Weighted clusters for the spin-1/2 XXZ model on the ruby lattice with the short diagonals of its hexagons, J = (1, 1, 1), Δ = 2

Spins 1/2 sit on the infinite ruby lattice with the short diagonals of its hexagons. Its 2D cell has six sites (A1 to A6), and A2(1,0) is A2 shifted by (1,0) cells. Each cell's 18 bonds form three symmetry classes:
class 1, J₁ = 1: A1–A2(1,0), A1–A4(1,−1), A2–A4(0,−1), A3–A5(0,−1), A3–A6(1,−1), A5–A6(1,0) (making triangles)
class 2, J₂ = 1: A1–A3, A1–A5, A2–A3, A2–A6, A4–A5, A4–A6 (making hexagons)
class 3, J₃ = 1: A1–A2, A1–A4, A2–A4, A3–A5, A3–A6, A5–A6 (short diagonals, making triangles)
H = Σ J (SˣᵢSˣⱼ + SʸᵢSʸⱼ + Δ SᶻᵢSᶻⱼ) counts each bond once, with Δ = 2 and ħ = 1. Bound the ground-state energy per site, e.

Bounds are rounded outwards (lower ones down, upper ones up), and a tiny safety margin can shift even round values. Unless stated otherwise, gaps and percentages come from the printed numbers.

Let t₁, t₂, t₃ be the means of ⟨SˣSˣ + SʸSʸ⟩ over each class and z₁, z₂, z₃ those of ⟨SᶻSᶻ⟩ over each class. Then e = t₁ + t₂ + t₃ + 2z₁ + 2z₂ + 2z₃. One bond splits by its total Sᶻ, with levels −1, 0, 0.5. Term by term, e ≥ −3 × 1 = −3.0000.

Any state bounds e from above. These repeat a unit along the given cell vectors, perhaps with commuting or disjoint gates on top, so that interval arithmetic can evaluate them on the infinite lattice.
optimized unit | repeated by | e ≤
six unentangled spins | (1,0) (0,1) | −0.5833
six spins with 18 commuting gates exp(−iθSᶻSᶻ), one a bond, in local axes | (1,0) (0,1) | −0.7038
one 12-site cluster | (1,0) (1,−2) | −0.7166
two 12-site clusters joined by eight 3-site gates | (2,−4) (1,0) | −0.7453

For Anderson's cluster bound, spread one cell's total couplings, 6 for t₁, 6 for t₂, 6 for t₃, 12 for z₁, 12 for z₂ and 12 for z₃, over the matching terms in a cluster, to make an operator W. Averaged over its symmetry copies, ⟨W⟩ = 6e in the ground state, so e ≥ λ/6 for its lowest eigenvalue λ. The weights can be tuned, and other terms added with weights that cancel over equivalent places, since neither changes that average. These are five of 38 clusters tried with tuned weights, each the best trade-off of bound and simplicity in its size range, except IV, picked as a weaker contrast:
I, A1 with its six neighbours: A1, A2(1,0), A4(1,−1), A3, A5, A2, A4
II, A1 with its six neighbours and two further sites: A1, A2(1,0), A4(1,−1), A3, A5, A2, A4, A3(0,1), A5(0,−1)
III, a class-3 triangle with its nine neighbours: A1, A2, A4, A3, A5, A6, A1(−1,0), A2(1,0), A2(0,1), A4(0,−1), A1(−1,1), A4(1,−1)
IV, a class-1 triangle with six of its twelve neighbours and three further sites: A1, A2(1,0), A4(1,−1), A3, A5, A3(1,0), A6(1,0), A5(1,−1), A6(1,−1), A3(0,1), A5(0,−1), A6(2,−1)
V, a square with its ten neighbours: A1, A5, A6(1,0), A2(1,0), A3(0,1), A4(1,−1), A3, A4, A3(1,0), A4(1,0), A2, A6, A1(1,0), A5(1,0)

The table has certified lower bounds on e, with the number of free weights in brackets. The gap is from a row's best bound to the best trial state's energy, relative to that energy's magnitude, 0.7453.
cluster | sites | bonds by class | equal weights | tuned weights | added pair terms | added four-site terms | gap | seconds
I | 7 | 3+4+4 | −1.0194 | −0.8774 (8) | none free | −0.8770 (14) | 18% | 0.3
II | 9 | 5+4+4 | −1.1160 | −0.8773 (10) | −0.8743 (18) | not run | 17% | 0.6
III | 12 | 9+6+6 | −1.0001 | −0.8591 (4) | none free | not run | 15% | 1
IV | 12 | 12+6+3 | −1.1540 | −1.1007 (4) | −1.0994 (6) | not run | 48% | 2
V | 14 | 6+12+12 | −0.9098 | −0.8472 (12) | −0.8398 (24) | not run | 13% | 12
On V, tuned weights close 38% of the gap from −0.9098 and added pair terms 4.5%. The 9 sites of II beat the 12 of IV by 0.2251.

Number the sites of V from 1 to 14. Each row's terms share its weight evenly.
for | terms | equal weight | mean in a ground state of that W | tuned weight
t₁ | 1–4, 2–3 | 2 | 0.010 | 2.7
t₁ | 1–6, 2–5, 3–5, 4–6 | 4 | −0.234 | 3.3
t₂ | 1–2, 3–4 | 1 | −0.146 | 2.7
t₂ | 1–7, 2–8, 3–10, 4–9 | 2 | −0.106 | 3.1
t₂ | 7–11, 8–12, 9–13, 10–14 | 2 | −0.226 | 0.3
t₂ | 11–12, 13–14 | 1 | −0.039 | −0.1
t₃ | 1–8, 2–7, 3–9, 4–10 | 2 | −0.106 | 3.2
t₃ | 1–11, 2–12, 3–14, 4–13 | 2 | −0.107 | 2.3
t₃ | 7–12, 8–11, 9–14, 10–13 | 2 | −0.226 | 0.5
z₁ | 1–4, 2–3 | 4 | 0.010 | 4.7
z₁ | 1–6, 2–5, 3–5, 4–6 | 8 | −0.127 | 7.3
z₂ | 1–2, 3–4 | 2 | −0.086 | 4.9
z₂ | 1–7, 2–8, 3–10, 4–9 | 4 | −0.060 | 6
z₂ | 7–11, 8–12, 9–13, 10–14 | 4 | −0.123 | 1.2
z₂ | 11–12, 13–14 | 2 | −0.003 | −0.1
z₃ | 1–8, 2–7, 3–9, 4–10 | 4 | −0.060 | 6.4
z₃ | 1–11, 2–12, 3–14, 4–13 | 4 | −0.051 | 4.1
z₃ | 7–12, 8–11, 9–14, 10–13 | 4 | −0.123 | 1.5
Equal weights let z₁ be −0.127 on 1–6 but 0.010 on the equivalent 1–4. Tuning gives these two terms the weights 1.8 and 2.4, and both means become −0.073 in a mixture of the tuned W's lowest states. For total Sᶻ = 0, 1, 2, 3, 4, W's lowest levels are −5.0843, −5.0823, −5.0363, −4.9549, −4.2384, and no other sector goes below the least of them. With these rounded weights, interval Cholesky factorization proves W ≥ −5.0843, so e ≥ −0.8474. The table's −0.8472 comes from a separate certificate, with the weights tuned to seven decimals.

That optimum still tells apart operators that the lattice makes equivalent. Added terms equalize the sets (a), (b) and (c) in turn, each the best of up to four tried, using three of the twelve further free weights.
set | added terms | mean just before its turn | weight
(a) | SˣSˣ + SʸSʸ on 1–14, 2–13, 3–11, 4–12 | −0.037 | 0.28
(a) | SˣSˣ + SʸSʸ on 5–11, 5–13, 6–12, 6–14 | −0.094 | −0.28
(b) | SˣSˣ + SʸSʸ on 1–13, 2–14, 3–12, 4–11 | 0.048 | 0.35
(b) | SˣSˣ + SʸSʸ on 5–7, 5–9, 6–8, 6–10 | 0.014 | −0.35
(c) | SˣSˣ + SʸSʸ on 1–12, 2–11, 3–13, 4–14 | 0.128 | −0.47
(c) | SˣSˣ + SʸSʸ on 7–8, 9–10 | 0.151 | 0.47
The 18 earlier weights are now 2.64, 3.36, 2.49, 3.16, 0.45, −0.1, 3.23, 2.16, 0.61, 4.68, 7.32, 5.04, 5.88, 1.11, −0.03, 6.35, 4.16, 1.49. With this rounding, W ≥ −5.0651, so e ≥ −0.8442, a gain of 0.0032. With unrounded weights, the three steps bring 39%, 34% and 27% of the gain. The table's −0.8398 comes from a separate certificate, with all 24 free weights tuned to seven decimals.

The best lower bound is the table's entry for V with added pair terms, whose certificate isn't printed. So −0.8398 ≤ e ≤ −0.7453, which is 0.1620 to 0.2565 below the unentangled state's −0.5833.
uncertified mean | optimum of cluster V | best trial state | difference × coefficient in e
t₁ | −0.1167 | −0.0829 | 0.0338
t₂ | −0.1316 | −0.1172 | 0.0144
t₃ | −0.1356 | −0.1164 | 0.0192
z₁ | −0.0734 | −0.0640 | 0.0188
z₂ | −0.0766 | −0.0752 | 0.0028
z₃ | −0.0779 | −0.0751 | 0.0056
The last column adds up to 0.0946, which differs from cluster V's gap of 0.0945 owing to rounding.

Retuning cluster III, without added terms, at other values of Δ gives these bounds, beside some of its uncertified means:
Δ | e ≥ | z₁ | z₂ | z₃
0.5 | −0.5353 | −0.06 | −0.07 | −0.07
1 | −0.6384 | −0.07 | −0.07 | −0.07
1.5 | −0.7470 | −0.07 | −0.07 | −0.07
2.5 | −0.9745 | −0.08 | −0.08 | −0.08
3 | −1.0921 | −0.08 | −0.08 | −0.08
4 | −1.3314 | −0.08 | −0.08 | −0.08
Used as a trial state at another Δ, the original ground state has energy e + (z₁ + z₂ + z₃)(Δ − 2), which can't be below that row's bound. Since e ≤ −0.7453, Δ = 4 gives z₁ + z₂ + z₃ ≥ (−1.3314 + 0.7453)/2 ≥ −0.294 and Δ = 0.5 gives z₁ + z₂ + z₃ ≤ (−0.5353 + 0.7453)/(−1.5) ≤ −0.140.